Bounds from closed walks for the mass-imbalanced Hubbard model on a two-dimensional net with four-rings, 10-rings and four sites per cell at n = 1

Spin-½ electrons move on an infinite two-dimensional lattice with sites A, B, C and D in each cell. Each cell's bonds, with the far end's cell offset in brackets, are of four types:
  α: B–D, with t↑ = 1, t↓ = 0.2
  β: B–D(1,0), D–B(1,0), with t↑ = 1, t↓ = 0.2
  γ: A–C(1,1), with t↑ = 1, t↓ = 0.2
  δ: A–B, B–C, with t↑ = 2, t↓ = 0.4
Coordination numbers are 2 for A and C, 5 for B, and 3 for D.

  H = Σ_bonds [−t↑ T↑_ij − t↓ T↓_ij] + Σ_sites U d_i,

with T↑_ij = c†_i↑ c_j↑ + h.c., T↓_ij = c†_i↓ c_j↓ + h.c., n_i = n_i↑ + n_i↓ and d_i = n_i↑ n_i↓. Here U = 12. There is n = 1 electron per site, with any magnetization, and e is the ground-state energy per site. What do closed walks prove about e and ⟨d⟩?

Bounds are rounded outwards (lower ones down, upper ones up). Gaps come from the printed bounds, as does the percentage after “at least”, which is rounded down.

The Langer–Mattis bound. The lattice is bipartite, so averaging over particle–hole conjugation makes every ⟨n_iσ⟩ = ½. Then b_iσ = (2n_i,−σ − 1)c_iσ has {b, b†} = 1 and ⟨{c, b†}⟩ = 0, so c and b obey Pauli's principle as two orbitals would. Since d = (c†b + b†c)/4 + n_σ/2, H is quadratic in them apart from U/4 per site, and a level ε of the spin-up hopping matrix gives the block [[ε, 2.5], [2.5, 0]] for spin up and 0.2 times that for spin down, with U shared in the ratio of the hoppings. Filling the negative levels gives
  e ≥ 3 − avg √(0.36ε² + 9),
where avg is the mean over that matrix's spectrum. Freezing the down spins on either sublattice, with equal probability, puts the up spins in a staggered potential ±6, so
  e ≤ 3 − avg √(0.25ε² + 9).

At wave vector k the levels solve ε⁴ − (12 + 4 cos k₁ + 2 cos 2k₁)ε² + (8 cos(k₁ + k₂))ε + 3 + 4 cos k₁ + 2 cos 2k₁ = 0. Let w count the walks of j steps to each site, weighted by the product of their t. Then Σw², averaged over the start, is M_2j = avg ε^2j.
  From A (and likewise C), by j:
    1: 2 on B; 1 on C(1,1). Σw² = 5.
    2: 5 on A; 4 on C; 2 on D(−1,0), D, D(1,0), B(1,1). Σw² = 57.
    3: 24 on B; 9 on C(1,1); 4 on A(−1,−1), B(−1,0), B(1,0), A(1,1); 2 on B(−2,0), D(0,1), D(1,1), B(2,0), D(2,1). Σw² = 741.
    4: 57 on A; 52 on C; 32 on D, B(1,1); 30 on D(−1,0), D(1,0); 8 on 5 sites; 6 on D(−2,0), D(2,0); 4 on 7 sites; 2 on 4 sites. Σw² = 10321.
    5: 310 on B; 121 on C(1,1); 100 on B(−1,0), B(1,0); 68 on A(−1,−1), A(1,1); 54 on B(−2,0), B(2,0); 40 on D(1,1); 38 on D(0,1), D(2,1); 16 on 3 sites; 8 on 12 sites; 6 on D(−1,1), D(3,1); 4 on 4 sites; 2 on 4 sites. Σw² = 151997.
  From B, by j:
    1: 2 on A, C; 1 on D(−1,0), D, D(1,0). Σw² = 11.
    2: 11 on B; 2 on A(−1,−1), B(−1,0), B(1,0), C(1,1); 1 on B(−2,0), B(2,0). Σw² = 139.
    3: 24 on A, C; 15 on D; 14 on D(−1,0), D(1,0); 4 on B(−1,−1), A(−1,0), C(−1,0), A(1,0), C(1,0), B(1,1); 3 on D(−2,0), D(2,0); 2 on A(−2,0), C(−2,0), A(2,0), C(2,0); 1 on D(−3,0), D(3,0). Σw² = 1901.
    4: 139 on B; 48 on B(−1,0), B(1,0); 32 on A(−1,−1), C(1,1); 26 on B(−2,0), B(2,0); 8 on C(−1,−1), A(1,1); 4 on 12 sites; 2 on 4 sites; 1 on B(−4,0), B(4,0). Σw² = 27667.
  From D, by j:
    1: 1 on B(−1,0), B, B(1,0). Σw² = 3.
    2: 3 on D; 2 on A(−1,0), C(−1,0), D(−1,0), A, C, A(1,0), C(1,0), D(1,0); 1 on D(−2,0), D(2,0). Σw² = 43.
    3: 15 on B; 14 on B(−1,0), B(1,0); 3 on B(−2,0), B(2,0); 2 on A(−2,−1), A(−1,−1), A(0,−1), C(0,1), C(1,1), C(2,1); 1 on B(−3,0), B(3,0). Σw² = 661.
    4: 43 on D; 32 on 4 sites; 30 on 4 sites; 18 on D(−2,0), D(2,0); 6 on 4 sites; 4 on 8 sites; 2 on 4 sites; 1 on D(−4,0), D(4,0). Σw² = 10483.
Carried on to j = 6, this gives M_2 = (2 × 5 + 11 + 3)/4 = 6, M_4 = (2 × 57 + 139 + 43)/4 = 74, M_6 = (2 × 741 + 1901 + 661)/4 = 1011, M_8 = (2 × 10321 + 27667 + 10483)/4 = 14698, M_10 = 224201 and M_12 = 3550463.

In x = ε², the square root has negative even derivatives and positive odd ones. So Gauss's quadrature overestimates its mean, and Radau's, with an extra node at x = 0, underestimates it.
  One Gauss node, at M_2: e ≥ 3 − √(0.36 × 6 + 9) ≥ −0.3407.
  One Radau node, at M_4/M_2 = 37/3 with weight M_2²/M_4 = 18/37: 3 − (19/37) × 3 − (18/37)√(0.25 × 37/3 + 9) gives e ≤ −0.2316.
More nodes are zeros of the orthogonal polynomials P_(j+1) = εP_j − a_j P_(j−1), with a_j = 6, 19/3, 295/114, 86841/11210, ≈4.3596, ≈3.3310. Numbers marked ≈ are rounded from exact fractions, which the later steps use. An equation with ≈ has rounded coefficients, and the nodes solve the exact one. Each sum is of weight × square root, and its bound is certified from unrounded values.
  Gauss, to M_6: 38x² − 567x + 590 = 0 at 1.12545 and 13.79560; 0.61527 × 3.06678 + 0.38473 × 3.73717 ≈ 3.32470, so e ≥ −0.3247.
  Radau, to M_8: 590x² − 13374x + 65531 = 0 at 7.16404 and 15.50376; 0.44173 × 3.00000 + 0.31839 × 3.28497 + 0.23988 × 3.58831 ≈ 3.23186, so e ≤ −0.2318.
  Gauss, to M_10: x³ − 27.027x² + 176.12x − 67.688 ≈ 0 at 0.40970, 9.85755 and 16.76014; 0.51469 × 3.02448 + 0.33969 × 3.54242 + 0.14562 × 3.87733 ≈ 3.32461, so e ≥ −0.3247.
  Radau, to M_12: x³ − 30.358x² + 251.63x − 437.66 ≈ 0 at 2.35812, 10.77430 and 17.22599; 0.37341 × 3.00000 + 0.17815 × 3.09670 + 0.33246 × 3.41959 + 0.11598 × 3.64781 ≈ 3.23186, so e ≤ −0.2318.
Walks of 16, 24 or 32 steps give −0.3247 ≤ e ≤ −0.2318, in <0.1 s. By Radau's rule the lower formula is at most −0.3246.

Anderson's bound instead spreads one cell of H − μN over equivalent terms of an operator h on the sites A00 B00 D00 A10 B10 C11, numbered from 1, and takes its lowest level over all particle numbers. Sites are named by position, so B10 is site B of cell (1,0). The best weights, at μ = 6, round to
  h = −0.2 T↓_23 − 0.4 T↓_35 − 0.2 T↓_16 − 0.34 T↓_12 − 0.46 T↓_45 − T↑_23 − 2 T↑_35 − T↑_16 − 2.58 T↑_12 − 1.42 T↑_45 + 21.39 d_1 + 2.64 d_4 − 0.03 d_6 + 1.7 d_2 + 10.3 d_5 + 12 d_3 − 10.69 n_1 − 1.32 n_4 + 0.01 n_6 − 0.85 n_2 − 5.15 n_5 − 6 n_3.
With 0, 1, 2, … electrons the lowest levels are about 0.00, −11.42, −19.23, −23.43, −24.82, −25.654, −25.658, −25.664, −24.83, −23.44, −19.24, −11.43, 0.00. The proved minimum gives e ≥ [−25.6641 + 6 × 4]/4 ≥ −0.4161. A separate certificate, not shown, has less rounded coefficients, and its own minimum over all particle numbers gives −0.4146.
Below, U varies, and the best bounds' gap is relative to |upper bound|. The upper bound is the better of the frozen state and a staggered Fermi sea.
U | Langer–Mattis | cluster | upper bound | gap
3 | −0.7452 | −1.0575 | −0.5792 | 29%
6 | −0.5340 | −0.7208 | −0.3964 | 35%
12 | −0.3247 | −0.4146 | −0.2318 | 40%
24 | −0.1748 | −0.2159 | −0.1224 | 43%
48 | −0.0894 | −0.1088 | −0.0621 | 44%
The cluster is better in no row. At large U the two formulas tend to −4.32/|U| and −3/|U|.

At U = 12, a Hartree–Fock state in a doubled cell (local spins up to 0.49, hardly any net spin, densities that differ by up to 0.12 on equivalent sites) improves the upper bound to −0.2427, so at least 11% of the gap between the two 32-step bounds lies on the upper side. Thus −0.3247 ≤ e ≤ −0.2427. The lower bound comes from walks of 32 steps, by a separate certificate that is not shown. Since e is concave in U with slope ⟨d⟩, the chord to U = 24 gives ⟨d⟩ ≥ (−0.1748 + 0.2427)/12 ≥ 0.005, and that to U = 6 gives ⟨d⟩ ≤ (−0.2427 + 0.5340)/6 ≤ 0.049. Uncertified, the lower formula's slope is 0.022, and the best trial state has 0.018.